Weighted cluster bounds for the infinite-U Hubbard model on the kagome lattice at n = 5/6

Spin-½ electrons move on an infinite two-dimensional lattice with sites A, B and C in each cell, and the operators c are projected so that no site is doubly occupied. Each cell's bonds, with the far end's cell offset in brackets, are A–B, A–C, B–C, B–A(1,0), C–A(0,1), B–C(1,−1). Each site has four bonds.

  H = −Σ_bonds t T_ij,

with T_ij = Σ_σ (c†_iσ c_jσ + h.c.) and n_i = n_i↑ + n_i↓. Here t = −1. There are n = 5/6 electrons per site, or 5/2 per cell, and e is the ground-state energy per site. How well do clusters of 2 to 10 sites bound e from below?

Bounds are rounded outwards (lower ones down, upper ones up). Unless stated otherwise, gaps and percentages come from the printed numbers.

Single bonds. First write H as a sum of two-site operators h.
  6 per cell: h = T_12. With N = 0 to 2 electrons the lowest levels are 0, −1 and 0.
A bond holds N = 5/3 on average, and the cheapest mixture has N = 1 and 2, with weights 1/3 and 2/3, so e ≥ 2 × [1/3 × (−1) + 2/3 × (0)] ≥ −0.6667.

Upper bounds come from trial states. Uncorrelated sites, filled at random, have energy 0. A Fermi sea with one fixed spin direction on each site (a net spin of 0.42 per site) gives e ≤ −0.5310. Separate strips holding 8/9 of the bonds, in matrix-product states of bond dimension 50, give e ≤ −0.5015. A gap is the distance from a lower bound to −0.5310, relative to the energy 0.5310 gained over the uncorrelated sites.

Anderson's clusters. Averaging a ground state over the lattice's symmetries keeps its energy and gives equivalent terms equal means. All sites are equivalent. So if a cluster operator h has the same total coefficient, for each type of term, as one cell of H − μ Σ n_i, then 3e − 2.5μ = ⟨h⟩, which is at least the lowest level λ of h over all sectors of particle number and Sᶻ. Each bound has its own best μ, and a cluster's means refer to a mixture of the lowest states of h with the right density. The table gives the lower bound on e when each total is shared equally, and when the shares are optimized. Sites are named by position, so B10 is site B of cell (1,0).
row | sites | shape | bonds | largest sector | equal weights | optimized | gap | seconds
(a) | A00 B00 C00 | triangle | 3 | 6 | −0.6667 | −0.6667 | 26% | <0.1
(b) | A00 B00 C00 A01 | triangle, one dangling site | 4 | 12 | −0.7234 | −0.6667 | 26% | <0.1
(c) | A01 B01 C01 C10 A11 | two triangles | 6 | 30 | −0.7116 | −0.6667 | 26% | <0.1
(d) | A01 B01 C01 A02 C10 A11 | two triangles, one dangling site | 7 | 90 | −0.7511 | −0.6667 | 26% | 0.1
(e) | A01 B01 C01 A10 B10 C10 A11 | three triangles | 9 | 210 | −0.6894 | −0.6326 | 19% | 0.3
(f) | A01 B01 C01 A02 B02 C10 A11 C11 | two triangles, 6-ring | 10 | 560 | −0.6648 | −0.6229 | 17% | 0.7
(g) | A01 B01 C01 A02 C10 A11 B11 C11 | three triangles, one dangling site | 10 | 560 | −0.6929 | −0.6188 | 17% | 2
(h) | A01 B01 C01 A02 B02 C10 A11 B11 C11 | three triangles, 6-ring | 12 | 1680 | −0.6571 | −0.6091 | 15% | 2
(i) | A01 B01 C01 A10 B10 C10 A11 B11 C11 | four triangles | 12 | 1680 | −0.6456 | −0.5951 | 12% | 0.8
(j) | A01 B01 C01 A02 B02 C10 A11 B11 C11 A12 | four triangles, 6-ring | 14 | 4200 | −0.6539 | −0.6012 | 13% | 8
With equal weights (b), (c), (d), (e), (g) and (j) each lose to some smaller cluster. Optimized, (e) with 7 sites beats every equal-weight row.

Number the sites as listed, from 1. Row (i) has bonds 12 13 23 26 27 45 46 56 67 78 79 89. In its certificate, at μ = 2.54, h is the sum over rows of the coefficient times the average of the operators.
operators | equal share | mean at equal shares (uncertified) | optimized coefficient, rounded
T_ij, total 6:
  T_12, T_23, T_46, T_56, T_78, T_79 | 1/2 | −0.32 | 3.43
  T_13, T_45, T_89 | 1/4 | −0.24 | 0.04
  T_26, T_27, T_67 | 1/4 | −0.41 | 2.53
n_i, total −7.62:
  n_1, n_3, n_4, n_5, n_8, n_9 | 2/3 | 0.88 | −1.49
  n_2, n_6, n_7 | 1/3 | 0.74 | −6.13
With 0, 1, 2, … electrons the lowest levels are about 0.00, −3.11, −6.23, −7.33, −7.66, −7.92, −8.136, −8.135, −8.135, −7.62. The proved minimum gives e ≥ [−8.1361 + 2.54 × 2.5]/3 ≥ −0.5954. A separate certificate, not shown, has less rounded coefficients, and its own minimum over all particle numbers gives −0.5951. Equal weights let ⟨T_13⟩ exceed ⟨T_26⟩ by 0.17, and the optimum brings both to about −0.30.

Reweighting (i) gains 0.0505, or 44% of its gap at equal weights. By the unrounded bounds of separate runs, reweighting only n_i gives 61% of that gain and only T_ij gives 37%.

Result: −0.5951 ≤ e ≤ −0.5310, a gap of 12%. The lower bound comes from the separate certificate for row (i).